Vibrational levels v = 0 to 7 of ¹³C³¹P⁻

The ¹Σ⁺ state of ¹³C³¹P⁻, not rotating, is modelled in cm⁻¹ on the whole line by

H = −5.964 d²/dx² + V, V = 54400y² + 4000y⁵ + 6000y⁶, y = 1 − e⁻ˣ < 1.

Here x = 1.8(r − 1.609) for a bond length r in Å, and the reduced mass 9.1585 u gives the kinetic coefficient K = 5.964. V was fitted to CCSD(T)/def2-TZVPPD energies from 1.39 to 1.91 Å (rms error 5 cm⁻¹ about its unrounded minimum) and made to keep a single well outside that range; the rounded numbers define H.

Enclose the eigenvalues E₀ < … < E₇. Could a single Morse curve have these 8 levels? All claims are about this model, not about experiment.

Bounds, including derived ones and any figure marked "at least", are rounded outwards (lower ones down, upper ones up). Unless stated otherwise, widths and differences come from the printed numbers.

A lower bound on E₇ from a trial function needs one on E₈ first. The Morse curve M = 54400(y + 0.0005)² − 10 lies under V, since V − M ≈ 9.986 − 54.4y + 4000y⁵ + 6000y⁶ is never negative for y ≤ 1 (Sturm's theorem). Its levels, 1139.765(v + ½) − 5.964(v + ½)² − 10, are lower bounds by the min–max principle: E₀ ≥ 558.3, E₁ ≥ 1686.2, E₂ ≥ 2802.1, E₃ ≥ 3906.1, E₄ ≥ 4998.1, E₅ ≥ 6078.2, E₆ ≥ 7146.4, E₇ ≥ 8202.7 and E₈ ≥ 9247.1.

As trial functions take φ_v = exp(−(95.17 − v)x − 95.63e⁻ˣ) L_v^(190.34 − 2v)(191.26e⁻ˣ), with L a Laguerre polynomial. They are the eigenfunctions of a Morse curve close to 54541(y + 0.000418)², and their mean energies ε and variances σ² are rational. Kato's inequalities, ε − σ²/(β − ε) ≤ E_v ≤ ε + σ²/(ε − α) for E_(v−1) ≤ α < ε < β ≤ E_(v+1), pass each level's best bound so far to its neighbour. Going down, the first step is 8219.88031 − 116.487/(9247.1 − 8219.88031) for E₇. Going up from E₀ ≤ 568.1265, the first step is 1695.49709 + 31.439/1127.37059 for E₁.

v | ε | σ² | lower | upper
0 | 568.12647 | 11.15 | 568.1165 | 568.1265
1 | 1695.49709 | 31.439 | 1695.4689 | 1695.5250
2 | 2811.18733 | 46.099 | 2811.1455 | 2811.2287
3 | 3915.35804 | 51.379 | 3915.3110 | 3915.4046
4 | 5008.16481 | 48.014 | 5008.1204 | 5008.2088
5 | 6089.75809 | 43.869 | 6089.7171 | 6089.7987
6 | 7160.28318 | 56.635 | 7160.2297 | 7160.3361
7 | 8219.88031 | 116.487 | 8219.7669 | 8219.9903

Lehmann's method uses all functions at once: if (H − λ)(H − 9247.1) is negative on a j-dimensional space, at least j levels lie between λ and 9247.1, and as at most 8 lie below that, E_(8−j) > λ. Take exp(−(88.17 + k)x − 95.63e⁻ˣ) for k = 0, …, N − 1, which span φ₀ to φ₇ at N = 8. With Ritz values from above, the widths for some of the levels, in parts per million of the fundamental (1127 cm⁻¹), are as follows. The first row is the table above, and the others are taken before rounding. Only the first row's time includes optimizing the exponents.

functions | E₀ | E₁ | E₃ | E₅ | E₆ | E₇ | time
one each | 8.9 | 50 | 83 | 72 | 94 | 200 | 700 ms
N = 8 | <0.001 | <0.001 | 0.033 | 6.9 | 20 | 88 | 8 ms
N = 12 | <0.001 | <0.001 | <0.001 | 0.0067 | 0.10 | 8.9 | 10 ms
N = 16 | <0.001 | <0.001 | <0.001 | <0.001 | <0.001 | <0.001 | 20 ms

For v = 3, 4 and 5, ε is provably below E_v (by up to 0.0037), so the mean alone would have been a false upper bound. The best of these enclosures for ¹³C³¹P⁻, rounded outwards, are:

v | E_v | E_v − 2E_(v−1) + E_(v−2)
0 | [568.1168, 568.1169] | –
1 | [1695.4887, 1695.4888] | –
2 | [2811.1827, 2811.1828] | [−11.6781, −11.6777]
3 | [3915.3583, 3915.3584] | [−11.5186, −11.5182]
4 | [5008.1685, 5008.1686] | [−11.3656, −11.3652]
5 | [6089.7596, 6089.7597] | [−11.2193, −11.2189]
6 | [7160.2716, 7160.2717] | [−11.0793, −11.0789]
7 | [8219.8377, 8219.8378] | [−10.9461, −10.9457]

A Morse spectrum has equal second differences, so these levels are not one. Extrapolating it from the lowest three gives 21E₂ − 35E₁ + 15E₀ for v = 7. That lies in [8214.4807, 8214.4878], and is too low by at least 5.3 cm⁻¹.

Gaps and ratios use the printed bounds unless stated. Intermediate decimals and uncertified values are each rounded from full precision.